Making a bootstrap see the offset charge of three capacitively coupled Josephson junctions

Superconducting islands 1, 2 and 3 and the ground, 0, are joined by the junctions 1–0 (area 0.5), 2–0 and 2–3. A junction of the default area, 1, has capacitance C and Josephson energy 1, in units of e²/2C. A further capacitance C joins 1–3. H = 4(n − g)ᵀc⁻¹(n − g) + V, where c is the capacitance matrix in units of C, nⱼ = −i ∂/∂φⱼ counts Cooper pairs, with no cut-off, the offset charges are g = (0.1, 0, 0.75), and
  V = −0.5 cos φ₁ − cos φ₂ − cos(φ₂ − φ₃).
Bound the ground energy E₀.

Bounds, including those on the charging energy, ε and the shift, are rounded outwards (lower ones down, upper ones up). Gaps and percentages come from the printed numbers.

Here c = [1.5, 0, −1; 0, 2, −1; −1, −1, 2], so the charging energy at g = 0 is 4.8n₁² + 3.2n₁n₂ + 6.4n₁n₃ + 3.2n₂² + 4.8n₂n₃ + 4.8n₃². With the offsets it is 4.8n₁² + 3.2n₁n₂ + 6.4n₁n₃ + 3.2n₂² + 4.8n₂n₃ + 4.8n₃² − 5.76n₁ − 3.92n₂ − 7.84n₃ + 3.228. With uⱼ = exp(iφⱼ), n − g has the same commutators as n, so squares alone can't prove more than the ground energy at g = 0. But charges are integers, which makes each of these products P nonnegative:
  n₁(n₁ − 1), n₂(n₂ − 1), n₃(n₃ − 1), (n₁ + n₂)(n₁ + n₂ − 1), (n₁ + n₃)(n₁ + n₃ − 1), (n₂ + n₃)(n₂ + n₃ − 1), (n₁ − n₃)(n₁ − n₃ + 1), (n₁ − n₂)(n₁ − n₂ − 1), (n₂ − n₃)(n₂ − n₃ + 1), (n₁ + n₂ + n₃)(n₁ + n₂ + n₃ − 1)

Subtracting
  0.4n₃(n₃ − 1) + 0.4(n₂ + n₃)(n₂ + n₃ − 1)
leaves the charging energy 4.8n₁² + 3.2n₁n₂ + 6.4n₁n₃ + 2.8n₂² + 4n₂n₃ + 4n₃² − 5.76n₁ − 3.52n₂ − 7.04n₃ + 3.228, which is at least 0.1285 for all real n. Its offset can only raise the energy, so E₀ ≥ 0.1285 + min ε, where ε is the local energy of any exp F under 4.8n₁² + 3.2n₁n₂ + 6.4n₁n₃ + 2.8n₂² + 4n₂n₃ + 4n₃² + V. Take
  F = 0.1 cos φ₁ + 0.26 cos φ₂ + 0.26 cos(φ₂ − φ₃)
  ∂₁F = −0.1 sin φ₁
  ∂₂F = −0.26 sin φ₂ − 0.26 sin(φ₂ − φ₃)
  ∂₃F = 0.26 sin(φ₂ − φ₃)
  ε = −0.21328 − 0.02 cos φ₁ − 0.272 cos φ₂ − 0.05408 cos φ₃ + 0.024 cos 2φ₁ + 0.0416 cos(φ₁ + φ₂) − 0.0416 cos(φ₁ − φ₂) + 0.09464 cos 2φ₂ − 0.272 cos(φ₂ − φ₃) − 0.0416 cos(φ₁ + φ₂ − φ₃) + 0.0416 cos(φ₁ − φ₂ + φ₃) + 0.05408 cos(2φ₂ − φ₃) + 0.09464 cos(2φ₂ − 2φ₃)
A sum of squares proves ε ≥ −0.7, so E₀ ≥ −0.5715. On the charge states (0, −1, 1), (0, −1, 2), (0, 0, 0), (0, 0, 1), (0, 1, 0), (0, 1, 1),
  H = [2.508, 0, −0.5, −0.5, 0, 0; 0, 4.268, 0, −0.5, 0, 0; −0.5, 0, 3.228, 0, −0.5, 0; −0.5, −0.5, 0, 0.188, −0.5, −0.5; 0, 0, −0.5, −0.5, 2.508, 0; 0, 0, 0, −0.5, 0, 4.268],
and the vector (0.2, 0.11, 0.06, 1, 0.2, 0.11) gives E₀ ≤ −0.126.

Level L imposes ⟨O†O⟩ ≥ 0 on products of up to L of V's exponentials, or up to L − 1 and one charge, and ⟨O†PO⟩ ≥ 0 on products of up to L − 1. The duals are checked exactly. The gap is the distance to the best upper bound, relative to the shift E₀(g) − E₀(0) ≈ 0.164.

L | free moments | lower bound without P | with P | gap | seconds
1 | 30 | −0.58 | −0.50 | 2.1 | 0.05
2 | 238 | −0.3337 | −0.1744 | 0.070 | 2

A trial state with all |nⱼ| ≤ 9 gives E₀ ≤ −0.163. At g = 0, the last bound without P and a similar trial state put E₀(0) in [−0.3337, −0.3277], so the shift lies in [0.1533, 0.1707]. At level 2 the heaviest term with P is about 0.59 O†PO, with P = (n₂ + n₃)(n₂ + n₃ − 1) and O ≈ 1 − 0.1u₂ − 0.1u₁⁻¹ + 0.1u₂u₃⁻¹, rounded to tenths and without any smaller terms.

kept at level 2 (selected cases) | lower bound | part of the full gain
no P | −0.3337 | 0%
only ⟨P⟩ ≥ 0 | −0.2369 | 60.8%
only single islands' P | −0.2238 | 69.0%
only P = n₁(n₁ − 1) | −0.3074 | 16.5%
only P = n₂(n₂ − 1) | −0.3337 | 0%
only P = n₃(n₃ − 1) | −0.2275 | 66.7%
only P = (n₁ + n₂)(n₁ + n₂ − 1) | −0.3259 | 4.9%
only P = (n₁ + n₃)(n₁ + n₃ − 1) | −0.2858 | 30.1%
only P = (n₂ + n₃)(n₂ + n₃ − 1) | −0.2275 | 66.7%
only P = (n₁ + n₂ + n₃)(n₁ + n₂ + n₃ − 1) | −0.2858 | 30.1%
everything | −0.1744 | 100%

The last optimum without P has ⟨n⟩ = g, and its least ⟨P⟩ is ⟨(n₁ − n₃)(n₁ − n₃ + 1)⟩ = −0.17, which no integer charge allows.

As the first offset varies, with the products P shifted to follow it:

g₁ | E₀, from level 2 and a trial state
0 | [−0.091, −0.077]
0.2 | [−0.1741, −0.1652]
0.4 | [0.0814, 0.0912]
0.6 | [0.562, 0.612]
0.8 | [0.296, 0.315]